Which excitation classes a density-matrix bound needs: sulfur trioxide (SO₃), (10e, 9o)

The model geometry is planar D3h, with these bond lengths in Å: each S–O 1.44. H is the Coulomb Hamiltonian of 10 electrons in the 9 natural orbitals of a ¹A₁ CASSCF/def2-SVP solution, with 15 inner orbitals (8 a₁, 2 b₁, 5 b₂) kept full. This finite model is defined by its integrals in double precision, and its lower bounds say nothing about the continuum.

Orbitals (C2v labels; main atomic weights):
1 (a₁): σ(S–O); S 3s 46%, O2/O3 2p 38%
2 (a₂): nonbonding π; O2/O3 2p 97%
3 (b₂): σ(S–O2, S–O3); O2/O3 2p 76%, S 3p 17%
4 (a₁): σ(S–O1); O1 2p 54%, O2/O3 2p 25%
5 (b₁): nonbonding π; O1 2p 73%, O2/O3 2p 23%
6 (b₁): π*(S–O); S 3p 47%, O2/O3 2p 31%
7 (a₁): σ*(S–O); S 3s 47%, O2/O3 2p 28%
8 (a₁): σ*(S–O1); S 3p 43%, O2/O3 2p 14%, non-valence 22%
9 (b₂): σ*(S–O2, S–O3); S 3p 41%, O2/O3 2p 20%, non-valence 24%

The determinant Φ with occupations |222220000⟩ lies at −621.6625 hartree. E is H's lowest singlet eigenvalue, in millihartree (mEh) from there, and −E will be called the correlation energy. If operators are sorted by whether each index is filled or empty in Φ, which classes tighten the lower bound?

Energy bounds are rounded outwards (lower ones down, upper ones up). The gaps and percentages that follow come from the printed numbers.

⟨H⟩ is linear in the one- and two-electron density matrices (the moments), so its minimum under conditions that every state obeys is a lower bound, here certified in interval arithmetic. The minimizing moments are called the optimum. With annihilators a, occupations n = a†a and their total N, ⟨B†B⟩ ≥ 0 for any linear combination B of monomials aa (D), a†a† (Q) or a†a (G). For aaa (T1) or a†aa (T2), the three-electron terms cancel in ⟨B†B + BB†⟩ ≥ 0. The moments are spin-invariant, and obey the sum rules ⟨X(N − 10)⟩ = ⟨XS_z⟩ = 0 for X = 1 or a†a.

Full CI (1,380 ¹A₁ functions) gives a state Ψ with the leading weights |222220000⟩ 0.935, |222111100⟩ 0.010, |222202000⟩ 0.0097, |211221100⟩ 0.0082, |202222000⟩ 0.0054, |222020200⟩ 0.0030 and occupations 1.989, 1.975, 1.970, 1.968, 1.963, 0.062, 0.044, 0.015, 0.013. Ψ proves E ≤ −117.950 and is numerically exact, so a lower bound's gap to that is its own slack. DQG gives E ≥ −132.98 in 0.3 s, a gap of 15.03 mEh, or 13% of the correlation energy.

Write o for an annihilator on the filled orbitals 1, 2, 3, 4 and 5, and v for one on the empty 6, 7, 8 and 9. The column Φ has ⟨B†B⟩, or ⟨B†B + BB†⟩, in Φ for a monomial B on distinct spin orbitals. Moments are uncertified. Barring one class of monomials from the B of DQG gives:
class | monomials | Φ | E ≥ without it | factor on the gap
oo (D) | C(10,2) = 45 | 1 | −135.78 | ×1.19
ov (D) | 10×8 = 80 | 0 | −133.80 | ×1.05
vv (D) | C(8,2) = 28 | 0 | −135.78 | ×1.19
o†o† (Q) | C(10,2) = 45 | 0 | −139.3 | ×1.42
o†v† (Q) | 10×8 = 80 | 0 | −136.94 | ×1.26
v†v† (Q) | C(8,2) = 28 | 1 | −138.7 | ×1.38
o†o (G) | 10×10 = 100 | 0 | −249.9 | ×8.78
o†v (G) | 10×8 = 80 | 0 | −441 | ×21.5
v†o (G) | 8×10 = 80 | 1 | −421 | ×20.2
v†v (G) | 8×8 = 64 | 0 | −305.9 | ×12.5

Without vv, the optimum violates D, for example on orbitals 2, 5 [nonbonding π] and 6 [π*(S–O)]. Take B₁ = a₂↓a₂↑, B₂ = a₅↓a₅↑ and B₃ = a₆↓a₆↑.
rounded mean of | Ψ | optimum
B₁†B₁ = n₂↑n₂↓ | 0.9807 | 0.9774
B₂†B₂ = n₅↑n₅↓ | 0.9737 | 0.9709
B₃†B₃ = n₆↑n₆↓ | 0.0174 | 0.0203
B₁†B₂ = a†₂↑a†₂↓a₅↓a₅↑ | 0.0072 | 0.0107
B₁†B₃ = a†₂↑a†₂↓a₆↓a₆↑ | −0.0730 | −0.0927
B₂†B₃ = a†₅↑a†₅↓a₆↓a₆↑ | −0.0981 | −0.1172
For B = B₁ + B₂ + 9B₃, the last column gives ⟨B†B⟩ = 0.9774 + 0.9709 + 81×0.0203 + 2×0.0107 − 18×0.0927 − 18×0.1172 = −0.1642, against 0.2984 in Ψ.

Without o†o†, the optimum violates Q, for example on orbitals 2 [nonbonding π] and 6 [π*(S–O)]. Take B₁ = a†₆↑a†₆↓ and B₂ = a†₂↑a†₂↓.
rounded mean of | Ψ | optimum
B₁†B₁ = (1−n₆↑)(1−n₆↓) = 1 − n₆↑ − n₆↓ + n₆↑n₆↓ | 0.955 | 0.949
B₂†B₂ = (1−n₂↑)(1−n₂↓) = 1 − n₂↑ − n₂↓ + n₂↑n₂↓ | 0.006 | −0.003
B₁†B₂ = a₆↓a₆↑a†₂↑a†₂↓ = a†₂↑a†₂↓a₆↓a₆↑ | −0.073 | −0.103
The last column's −0.003 for B₂ is already impossible, and the cross term makes it worse. For B = B₁ + 6B₂, ⟨B†B⟩ = 0.949 − 36×0.003 − 12×0.103 = −0.395, against 0.295 in Ψ.

Without o†v, the optimum violates G, for example on orbitals 4 [σ(S–O1)], 5 [nonbonding π], 6 [π*(S–O)] and 7 [σ*(S–O)]. Take B₁ = a†₆↓a₅↓, B₂ = a†₅↑a₆↑ and B₃ = a†₄↑a₇↑.
rounded mean of | Ψ | optimum
B₁†B₁ = n₅↓(1−n₆↓) = n₅↓ − n₅↓n₆↓ | 0.969 | 0.885
B₂†B₂ = (1−n₅↑)n₆↑ = n₆↑ − n₅↑n₆↑ | 0.018 | 0.073
B₃†B₃ = (1−n₄↑)n₇↑ = n₇↑ − n₄↑n₇↑ | 0.010 | 0.060
B₁†B₂ = a†₅↓a₆↓a†₅↑a₆↑ = a†₅↑a†₅↓a₆↓a₆↑ | −0.098 | −0.229
B₁†B₃ = a†₅↓a₆↓a†₄↑a₇↑ = −a†₄↑a†₅↓a₇↑a₆↓ | 0.055 | 0.194
B₂†B₃ = a†₆↑a₅↑a†₄↑a₇↑ = −a†₄↑a†₆↑a₇↑a₅↑ | −0.010 | −0.001
For B = B₁ + 2B₂ − 2B₃, the last column gives ⟨B†B⟩ = 0.885 + 4×0.073 + 4×0.060 − 4×0.229 − 4×0.194 + 8×0.001 = −0.267, against 0.549 in Ψ.

Now add one three-index class to DQG. An eigenvalue is the least value of a condition's mean square over B with coefficients of norm 1, here at the DQG optimum (– if above −10⁻⁵).
class | monomials | Φ | eigenvalue | E ≥ | gap closed
ooo (T1) | C(10,3) = 120 | 1 | – | −132.98 | 0%
oov (T1) | C(10,2)×8 = 360 | 0 | −0.0038 | −130.26 | 18%
ovv (T1) | 10×C(8,2) = 280 | 0 | −0.0031 | −130.69 | 15%
vvv (T1) | C(8,3) = 56 | 1 | – | −132.98 | 0%
o†oo (T2) | 10×C(10,2) = 450 | 0 | −0.0025 | −132.83 | 1.0%
o†ov (T2) | 10×10×8 = 800 | 0 | −0.0035 | −130.12 | 19%
o†vv (T2) | 10×C(8,2) = 280 | 1 | – | −132.98 | 0%
v†oo (T2) | 8×C(10,2) = 360 | 1 | – | −132.98 | 0%
v†ov (T2) | 8×10×8 = 640 | 0 | −0.0035 | −130.87 | 14%
v†vv (T2) | 8×C(8,2) = 224 | 0 | −0.0025 | −132.84 | 0.9%

Within o†ov, the DQG optimum violates T2, for example on orbitals 1 [σ(S–O)], 3 [σ(S–O2, S–O3)], 7 [σ*(S–O)] and 9 [σ*(S–O2, S–O3)]. Take B₁ = a†₃↓a₇↑a₁↑ and B₂ = a†₁↓a₉↑a₁↑ (braces are anticommutators).
rounded mean of | Ψ | DQG
{B₁†, B₁} = n₁↑(1−n₃↓)n₇↑ + (1−n₁↑)n₃↓(1−n₇↑) = n₃↓ − n₁↑n₃↓ + n₁↑n₇↑ − n₃↓n₇↑ | 0.0061 | 0.0057
{B₂†, B₂} = n₁↑(1−n₁↓)n₉↑ + (1−n₁↑)n₁↓(1−n₉↑) | 0.0037 | 0.0015
{B₁†, B₂} = −[n₁↑ + (1−n₁↑)]a†₁↓a†₇↑a₉↑a₃↓ = −a†₁↓a†₇↑a₉↑a₃↓ | −0.0027 | −0.0046
In the last column the cross term's size exceeds the Cauchy–Schwarz limit √(0.0057×0.0015) = 0.0029. For B = B₁ + B₂, ⟨B†B + BB†⟩ = 0.0057 + 0.0015 − 2×0.0046 = −0.0020, against 0.0044 in Ψ. Alone, this 2×2 block gives E ≥ −132.83, closing 1.0% of the gap.

Two classes in the same B also bring their cross terms. The best six of the 21 pairs within T1 or T2:
pair | their separate shares | E ≥ | gap closed
o†oo with v†ov | 1.0% and 14% | −127.26 | 38%
o†ov with v†vv | 19% and 0.9% | −127.27 | 38%
o†ov with v†ov | 19% and 14% | −127.52 | 36%
oov with ovv | 18% and 15% | −127.58 | 36%
o†ov with v†oo | 19% and 0% | −127.69 | 35%
o†vv with v†ov | 0% and 14% | −127.84 | 34%

Across o†oo and v†ov, the DQG optimum violates T2, for example on orbitals 1 [σ(S–O)], 3 [σ(S–O2, S–O3)] and 9 [σ*(S–O2, S–O3)]. Take B₁ = a†₉↓a₉↑a₃↑ and B₂ = a†₁↓a₃↑a₁↑.
rounded mean of | Ψ | DQG
{B₁†, B₁} = n₃↑n₉↑(1−n₉↓) + (1−n₃↑)(1−n₉↑)n₉↓ = n₉↓ + n₃↑n₉↑ − n₃↑n₉↓ − n₉↑n₉↓ | 0.0034 | 0.0019
{B₂†, B₂} = n₁↑(1−n₁↓)n₃↑ + (1−n₁↑)n₁↓(1−n₃↑) | 0.0021 | −0.0001
{B₁†, B₂} = −[n₃↑ + (1−n₃↑)]a†₁↓a†₉↑a₉↓a₁↑ = −a†₁↓a†₉↑a₉↓a₁↑ | −0.0002 | −0.0010
The last column's −0.0001 for B₂ is already impossible, and the cross term makes it worse. For B = B₁ + 2B₂, ⟨B†B + BB†⟩ = 0.0019 − 4×0.0001 − 4×0.0010 = −0.0025, against 0.0110 in Ψ. Alone, this 2×2 block gives E ≥ −132.95, closing 0.2% of the gap.

Across o†ov and v†vv, the DQG optimum violates T2, for example on orbitals 2 [nonbonding π], 3 [σ(S–O2, S–O3)], 4 [σ(S–O1)], 5 [nonbonding π], 6 [π*(S–O)], 7 [σ*(S–O)] and 8 [σ*(S–O1)]. Take B₁ = a†₆↑a₈↑a₇↑, B₂ = a†₂↑a₈↑a₃↑ and B₃ = a†₅↑a₈↑a₄↑.
rounded mean of | Ψ | DQG
{B₁†, B₁} = (1−n₆↑)n₇↑n₈↑ + n₆↑(1−n₇↑)(1−n₈↑) = n₆↑ − n₆↑n₇↑ − n₆↑n₈↑ + n₇↑n₈↑ | 0.0252 | 0.0207
{B₂†, B₂} = (1−n₂↑)n₃↑n₈↑ + n₂↑(1−n₃↑)(1−n₈↑) | 0.0107 | 0.0104
{B₃†, B₃} = n₄↑(1−n₅↑)n₈↑ + (1−n₄↑)n₅↑(1−n₈↑) | 0.0095 | 0.0092
{B₁†, B₂} = [n₈↑ + (1−n₈↑)]a†₂↑a†₇↑a₆↑a₃↑ = a†₂↑a†₇↑a₆↑a₃↑ | 0.0076 | 0.0099
{B₁†, B₃} = [n₈↑ + (1−n₈↑)]a†₅↑a†₇↑a₆↑a₄↑ = a†₅↑a†₇↑a₆↑a₄↑ | 0.0098 | 0.0115
{B₂†, B₃} = [n₈↑ + (1−n₈↑)]a†₃↑a†₅↑a₄↑a₂↑ = a†₃↑a†₅↑a₄↑a₂↑ | −0.0004 | −0.0003
For B = B₁ − B₂ − B₃, the last column gives ⟨B†B + BB†⟩ = 0.0207 + 0.0104 + 0.0092 − 2×0.0099 − 2×0.0115 − 2×0.0003 = −0.0031, against 0.0098 in Ψ. Alone, this 3×3 block gives E ≥ −132.93, closing 0.3% of the gap.

From the best pair, classes are added according to the eigenvalue that they expose at the last optimum.
added | eigenvalue | spin-adapted operators | E ≥ | gap over −E | DQG gap closed | seconds
o†oo, v†ov | −0.0047 | 415 | −127.26 | 7.9% | 38% | 0.9
o†vv | −0.0035 | 525 | −124.00 | 5.1% | 60% | 1.1
o†ov | −0.0017 | 825 | −121.27 | 2.8% | 78% | 2.9
v†vv | −0.00047 | 913 | −119.99 | 1.7% | 86% | 3.4
v†oo | −0.00034 | 1053 | −118.647 | 0.59% | 95% | 3.5
ooo, oov, ovv, vvv | not calculated | 1377 | −118.647 | 0.59% | 95% | 5.2

With 30% of the operators, o†oo and v†ov bring 40% of what all of T1 and T2 bring.